Effective mass along ∇x from the ground state's density, in a body-centred orthorhombic lattice with space group Immm

In the infinite continuum, H = −∇² + (∇²√ρ)/√ρ has ground state √ρ, where

ρ = 1 + 0.5 C₁ − 0.35 C₂
C₁ = cos x cos y
C₂ = cos y cos z

The coordinates are the phases of the reciprocal basis vectors, in which ∇² = ∂x² + 1.5∂y² + 2∂z². For small k along ∇x the lowest band is φ|k|². Bound φ = m/m*, which is also a mean-field condensate's superfluid fraction at this density.

Bounds are rounded outwards (lower ones down, upper ones up). Percentages come from the printed numbers.

For periodic u, the state √ρ exp(iκ(x + u)) has energy κ²J, where J = ⟨ρ|∇(x + u)|²⟩ is a mean over the cell. The best u is exact to order κ², so φ = min J. Term by term, 0.15 ≤ ρ ≤ 1.85, so φ ≥ 0.15. By Cauchy–Schwarz, any conserved current also gives a lower bound. A uniform one gives φ ≥ 1/⟨1/ρ⟩ ≥ 0.87, and straight streamlines (Leggett) the mean of each line's harmonic mean, φ ≥ 0.92. At fixed x, ρ averages to 1, so no u(x) improves on φ ≤ 1.

Any u has a residual r = ∇·ρ∇(x + u), and correcting it would lower J by exactly ⟨r (−∇·ρ∇)⁻¹ r⟩. Replacing ρ there by its extremes puts the minimum between J − R/0.15 and J − R/1.85, where R = ⟨r (−∇²)⁻¹ r⟩. These five waves are needed, with −∇²f = tf:

wave | t | mean square
f₁ = sin x cos y | 2.5 | 1/4
f₂ = sin x cos z | 3 | 1/4
f₃ = sin 2x | 4 | 1/2
f₄ = sin x cos 2y cos z | 9 | 1/8
f₅ = sin 2x cos 2y | 10 | 1/4

∇x·∇C₁ = −f₁ and ∇x·∇C₂ = 0. So u = 0 has r = −0.5 f₁ and R = 0.5²×(1/4)/2.5 ≈ 0.02500, giving 0.833 ≤ φ ≤ 0.987, which gains nothing from below. Next vary u in f₁.

−∇·(C₁∇f₁) = (1/2) f₃ + (5/4) f₅
−∇·(C₂∇f₁) = (1/2) f₂ + 2 f₄

With coefficient c₁, J = 1 + 0.25 c₁ + 0.625 c₁². Near its minimum, u = −0.2 f₁ has J ≈ 0.97500 and
r = −0.035 f₂ + 0.05 f₃ − 0.14 f₄ + 0.125 f₅.
Then R ≈ 0.00108 (36% from f₅, 29% from f₃, 25% from f₄ and the rest from f₂), so 0.9678 ≤ φ ≤ 0.9745. The best u has the symmetry of ∇x·∇ρ, and all such waves up to a cutoff give:

symmetrized waves in u | J ≤ | φ ≥ | φ ≤ | width/(1 − φ) | time
1 with t ≤ 2.5 | 0.9751 | 0.9678 | 0.9745 | 25% | 1 ms
3 with t ≤ 4 | 0.9746 | 0.9698 | 0.9742 | 17% | 0.6 ms
8 with t ≤ 10.5 | 0.97377 | 0.97332 | 0.97374 | 1.6% | 0.7 ms
18 with t ≤ 19.5 | 0.97371 | 0.97356 | 0.97370 | 0.53% | 0.8 ms
42 with t ≤ 36 | 0.973675 | 0.973662 | 0.973674 | 0.046% | 1 ms
96 with t ≤ 67.5 | 0.97367203 | 0.97367130 | 0.97367197 | 0.0025% | 2 ms

So 1.02703993 ≤ m*/m ≤ 1.02704065. Second order in ρ − 1 gives 1 − 0.02500, which is provably too high, by about 5.0% of 1 − φ. Along ∇y, φ lies in [0.9449, 0.9450], so that direction is heavier. Along ∇z, φ lies in [0.9810, 0.9811], so that direction is lighter.

Changing the modulation gives:

ρ | second order | certified φ
1 + 0.25 C₁ − 0.175 C₂ | 0.9938 | [0.9936, 0.9937]
1 − 0.35 C₂ | 1 | 1
1 + 0.5 C₁ | 0.9750 | [0.9742, 0.9743]